Quantum free energy of two trapped particles with a double-well bond at T = 1

With ħ and Boltzmann's constant 1, H = (p_x² + p_y²)/2 + V on the whole plane, and V = 2x² + 2y² − (9/4)(x − y)² + (1/4)(x − y)⁴. Bound F = −T ln Z, where Z = tr e^(−H/T).

Bounds are rounded outwards (lower ones down, upper ones up), and the gaps between them come from the printed numbers, unless stated otherwise.

Expanded, V = (1/4)x⁴ − x³y + (3/2)x²y² − xy³ + (1/4)y⁴ − (1/4)x² + (9/2)xy − (1/4)y².

Take a Gaussian state centred at 0 with covariances [4/9, −1/9; −1/9, 4/9] in position and [5/4, 0; 0, 5/4] in momentum. By Wick, ⟨x⁴⟩ = 16/27, ⟨x³y⟩ = −4/27, ⟨x²y²⟩ = 2/9, ⟨xy³⟩ = −4/27, ⟨y⁴⟩ = 16/27, ⟨x²⟩ = 4/9, ⟨xy⟩ = −1/9 and ⟨y²⟩ = 4/9, so ⟨H⟩ = 5/4 + 4/27 + 4/27 + 1/3 + 4/27 + 4/27 − 1/9 − 1/2 − 1/9 = 157/108. The covariances' product has eigenvalues (n + ½)² = 5/12, 25/36, and those Bose occupations give the entropy S = Σ[(n + 1)ln(n + 1) − n ln n] ≈ 1.18584. Any state has ⟨H⟩ − TS ≥ F (Gibbs–Bogoliubov), so F ≤ 0.2679.

Oscillator states |n,m⟩ of frequencies 3/2 and 3/2 have ⟨H⟩ = (1/6)n² + (2/3)nm + (1/6)m² + (13/12)n + (13/12)m + 11/12, whose lowest values are 0.917, 2.167, 2.167, 3.750, 3.750, 4.083. By Peierls's inequality their Boltzmann factors sum to at most Z, so all those with n, m ≤ 17 together give F ≤ 0.3503.

From below, V = (7/6)x² + (5/3)xy + (7/6)y² − 289/144 + P with P = (1/4)(x² − 2xy + y² − 17/6)² ≥ 0. Dropping P lowers every level, and leaves a harmonic well with floor −289/144, Hessian [7/3, 5/3; 5/3, 7/3] and ω² = 2/3, 4. The floor plus Σ T ln(2 sinh(ω/2T)), about −2.00694 − 0.17511 + 0.85459, gives F ≥ −1.3275.

Golden–Thompson, tr e^(A+B) ≤ tr e^A e^B, puts F above its classical value: Z ≤ (T/2π) ∫e^(−V/T). The first factor is 0.159155, and interval arithmetic puts the integral at most 10.741, so F ≥ −0.5362.

Jensen's inequality for paths about their centroid (Feynman–Hibbs) smears V with variance 1/(12T) = 1/12 into (1/4)x⁴ − x³y + (3/2)x²y² − xy³ + (1/4)y⁴ + 4xy − 1/48. The same formula then bounds Z from below, with an integral of at least 6.8653, so F ≤ −0.0886.

Another split, picked for its gap in a larger basis, is V = (11/4)x² − (3/2)xy + (11/4)y² − 9 + P with P = (1/4)(x² − 2xy + y² − 6)². Now keep P, and let Π project on the harmonic well's states of few quanta. The levels of ΠHΠ bound F from above. Replacing P by the smaller PΠ(ΠPΠ)⁻¹ΠP (Bazley–Fox) bounds it from below, and changes only finitely many harmonic levels, so the rest sum exactly. Gaps are relative to the estimated mean energy above V's minimum, Δ ≈ 2.77.
quanta | states | F ≥ | F ≤ | gap/Δ | time
1 | 3 | −3.508 | 0.838 | 157% | <0.01 s
2 | 6 | −1.824 | 0.337 | 78% | <0.01 s
4 | 15 | −0.220 | −0.072 | 5.3% | <0.01 s
6 | 28 | −0.126 | −0.113 | 0.47% | <0.01 s
8 | 45 | −0.1214 | −0.1197 | 0.061% | <0.01 s
12 | 91 | −0.120998 | −0.120963 | 0.0013% | 0.03 s
16 | 153 | −0.1209917 | −0.1209904 | 4.7×10⁻⁵% | 0.08 s
22 | 276 | −0.1209914 | −0.1209913 | 3.6×10⁻⁶% | 0.2 s
With 15 states the first levels lie in [0.538, 0.543], [1.07, 1.17], [2.45, 2.67], [2.96, 3.01], [3.07, 3.17], [3.32, 4.67]. With the first split, 45 states would leave an unrounded gap of 4.6% of Δ. That split's harmonic bound beats the first row's lower bound.

These are the bounds on F over a range of temperatures, with each simple method's parameters chosen anew.
T | harmonic: F ≥ | classical: F ≥ | 276 states | Gaussian: F ≤ | Peierls: F ≤ | Hibbs: F ≤
2 | −3.508 | −2.196 | [−1.965, −1.964] | −1.462 | −1.503 | −1.957
1 | −1.328 | −0.537 | [−0.121, −0.120] | 0.268 | 0.351 | −0.088
1/2 | −0.686 | −0.338 | [0.385, 0.386] | 0.682 | 0.795 | 0.521
1/4 | −0.510 | −0.592 | [0.513, 0.514] | 0.747 | 0.813 | 0.923